Quantum Max Cut on a graph with 7 vertices and 13 edges

On 7 qubits, hᵢⱼ = (1 − SWAPᵢⱼ)/2 projects on a singlet. Bound the top eigenvalue λ of Σ hᵢⱼ over the 13 edges 1–2, 1–4, 2–3, 2–5, 2–6, 2–7, 3–4, 4–5, 4–6, 4–7, 5–6, 5–7, 6–7.

Bounds are rounded outwards (lower ones down, upper ones up). Percentages come from the printed bounds, and the share of λ that the matching achieves is rounded down.

Any state's score bounds λ from below. A maximum cut, {1,3,5,6,7} | {2,4}, misses 5–6, 5–7, 6–7, and scores 10/2 as a product state. Singlets on the matching 1–2, 4–6, 5–7 leave 1/4 on the other edges, and score 3 + 10/4 = 5.5.

From above, a star of d edges has Σh ≤ (d+1)/2, so the positive parts of 2⟨h⟩ − 1 form a fractional matching. Its dual, yᵢ + yⱼ ≥ 1 with y = 1 on {2,4} and 1/2 on {5,6,7} (0 elsewhere), gives λ ≤ (13 + 3.5)/2 = 8.25.

Squares of Hermitian operators are nonnegative, and expand by h² = h and {hᵢⱼ, hᵢₖ} = (hᵢⱼ + hᵢₖ − hⱼₖ)/2. Images are under the 24 symmetries generated by (6 7), (1 3), (5 6) and (2 4).
  (8 − 3(h₁₂ + h₂₃ + h₂₅ + h₂₆ + h₂₇))² = 64 − 21(h₁₂ + h₂₃ + h₂₅ + h₂₆ + h₂₇) − 4.5(h₁₃ + h₁₅ + h₁₆ + h₁₇ + h₃₅ + h₃₆ + h₃₇ + h₅₆ + h₅₇ + h₆₇), weight 1, 2 images
  (3 − 2(h₅₆ + h₅₇ + h₆₇))² = 9 − 6(h₅₆ + h₅₇ + h₆₇), weight 2
The weighted sum is ≥ 0, with constant 2×64 + 2×9 = 146. Dropping non-edges, each coefficient of −h should reach 21:
  1–2, 1–4, 2–3, 3–4: 21
  2–5, 2–6, 2–7, 4–5, 4–6, 4–7: 21
  5–6, 5–7, 6–7: 2×4.5 + 2×6 = 21
So λ ≤ 146/21 < 6.9524.

Diagonalization certifies 6.49999 ≤ λ ≤ 6.50001. Measured from the lower end, the stars are 27% off and these squares 7.0%. At level k of a hierarchy, a semidefinite program finds the best sum of squares of degree-k polynomials in Paulis or swaps:
  Pauli level 1 (6 moments): λ ≤ 8.8751, 37% off
  swap level 1 (20 moments): λ ≤ 6.50001, <0.001% off
  Pauli level 2 (20 moments): λ ≤ 6.50001, <0.001% off
  swap level 2 (31 moments, 0.1 s): λ ≤ 6.50001, <0.001% off

Total spin 7/2 scores 0. For each lower total spin S, the top eigenvalue, and its bound from swap level 1 with ⟨hS²⟩ = S(S+1)⟨h⟩ imposed:
  S = 5/2, irrep [6,1], dimension 7 − 1 = 6: 3.5; bound 3.501
  S = 3/2, irrep [5,2], dimension 21 − 7 = 14: 6; bound 6.001
  S = 1/2, irrep [4,3], dimension 35 − 21 = 14: 6.5; bound 6.501
Only S = 1/2 has a bound reaching λ.

By the printed squares alone, the matching achieves 5.5/6.9524 ≥ 79.1% of λ.